Consistent marginals for the spin-(½, 3/2) Heisenberg ladder with unequal diagonals

Each cell n ∈ ℤ has spins aₙ and bₙ of lengths ½ and 3/2 (ħ = 1), and

H = Σₙ [aₙ·aₙ₊₁ + bₙ·bₙ₊₁ + 2 aₙ·bₙ + 0.75 aₙ·bₙ₊₁ + 1.5 bₙ·aₙ₊₁].

Bound the ground-state energy per cell, e, by requiring a cluster's density matrix to look translation invariant.

Gaps and percentages come from the printed, rounded numbers, unless stated otherwise.

On the consecutive sites b₁, a₂, b₂, a₃, b₃ (written b₁…b₃), sharing each term equally among its copies gives

K = a₂·a₃ + (1/2) (b₁·b₂ + b₂·b₃) + a₂·b₂ + a₃·b₃ + (3/4) (a₂·b₃ + b₁·a₂ + b₂·a₃),

whose translates add up to H. The lowest sectors of K begin at −4.290 for total spin ½ (8 multiplets), −4.081 for 3/2 (13) and −3.155 for 5/2 (12). So e ≥ −4.290 (bounds are verified and rounded outwards). Averaged over translations, the true state has the same reduced density matrix (marginal) on b₁a₂b₂ and b₂a₃b₃, and minimizing ⟨K⟩ under that condition raises the bound to −3.945. To see what matters, each row below requires one more operator to have the same mean on all its copies in the cluster. Each was picked for its gain and simplicity, from up to 13 tried at that step. Any last rows that gained almost nothing are left out.

operator | copies' means in the previous optimal density matrix | e ≥ | part of the full gain so far | lost if only this row is dropped (from unrounded values)
aₙ·bₙ | 0.75, −1.22 | −4.006 | 82% | 9%
bₙ·bₙ₊₁ | −2.57, −1.52 | −3.977 | 91% | 3%
bₙ·aₙ₊₁ | 0.23, 0.41 | −3.966 | 94% | 0.9%
(bₙ·bₙ₊₁)² | 6.60, 6.50 | −3.965 | 94% | 2%
(bₙ·bₙ₊₁)³ | −19.65, −20.17 | −3.959 | 96% | 2%

The multipliers of these conditions add terms that cancel between translates. Rounded, they give the certificate

K′ = a₂·a₃ + 0.37 b₁·b₂ + 0.63 b₂·b₃ + 1.535 a₂·b₂ + 0.465 a₃·b₃ + 0.75 a₂·b₃ + 0.65 b₁·a₂ + 0.85 b₂·a₃ + 0.1 (b₁·b₂)² − 0.1 (b₂·b₃)² + 0.025 (b₁·b₂)³ − 0.025 (b₂·b₃)³.

The lowest sectors of K′ begin at −3.590 for total spin ½, −3.959 for 3/2 and −3.952 for 5/2. So e ≥ −3.959. The full −3.945 uses all the conditions, in a separate certificate.

Matrix-product states of bond dimension χ give e ≤ −3.486 (χ = 2), −3.759 (χ = 4), −3.795 (χ = 8), −3.811 (χ = 16) and −3.812 (χ = 32). The best product state found has −2.687, so the correlation energy is about 1.125. The table's three lower bounds impose no condition, equal means for the terms of H, and equal marginals. The gap from the third to −3.812 is given relative to the correlation energy.

best cluster tried of each length | states | no condition | terms of H | marginals | gap | time
a₁…b₂ | 64 | −4.8125 | −4.8125 | −4.8125 | 89% | 0.3 s
b₁…b₃ | 256 | −4.290 | −3.966 | −3.945 | 12% | 0.1 s
a₁…b₃ | 512 | −4.331 | −3.907 | −3.901 | 7.9% | 0.1 s
a₁…a₄ | 1024 | −4.572 | −3.907 | −3.899 | 7.7% | 0.2 s
a₁…b₄ | 4096 | −4.289 | −3.900 | −3.899 | 7.7% | 1 s

Hence −3.899 ≤ e ≤ −3.812. The lower bound comes from the marginals on a₁…a₄, by a separate certificate that is not printed. On a₁…b₄, operators outside H close 1% of the gap left at −3.900.

uncertified mean | optimum on 5 spins | on 8 | trial state
aₙ·aₙ₊₁ | 0.001 | 0.002 | −0.025
bₙ·bₙ₊₁ | −2.186 | −2.204 | −2.060
aₙ·bₙ | −1.175 | −1.187 | −1.228
aₙ·bₙ₊₁ | 0.253 | 0.309 | 0.354
bₙ·aₙ₊₁ | 0.267 | 0.297 | 0.309
(bₙ·bₙ₊₁)² | 6.548 | 6.605 | 6.060
(bₙ·bₙ₊₁)³ | −19.647 | −19.831 | −18.010

The optimum has entropy 2.27 bits on b₁…b₃ but 2.68 on b₁a₂b₂, a drop that no translation-invariant state can have. On a₁…b₄ the drop is 1.8 bits.

With coefficient g on O = bₙ·aₙ₊₁, equal marginals within a₁…a₄ and freshly optimized trial states with χ ≤ 16 give:

g | e ≥ | e ≤ | product state | gap | ⟨O⟩ at the optimum | in the trial state
0.375 | −4.496 | −4.367 | −3.156 | 11% | 0.628 | 0.601
0.75 | −4.268 | −4.151 | −2.875 | 9.2% | 0.584 | 0.548
1.5 | −3.899 | −3.811 | −2.687 | 7.8% | 0.297 | 0.312
2.25 | −4.696 | −4.488 | −3.250 | 17% | −1.194 | −1.210
3 | −5.601 | −5.404 | −3.812 | 12% | −1.216 | −1.228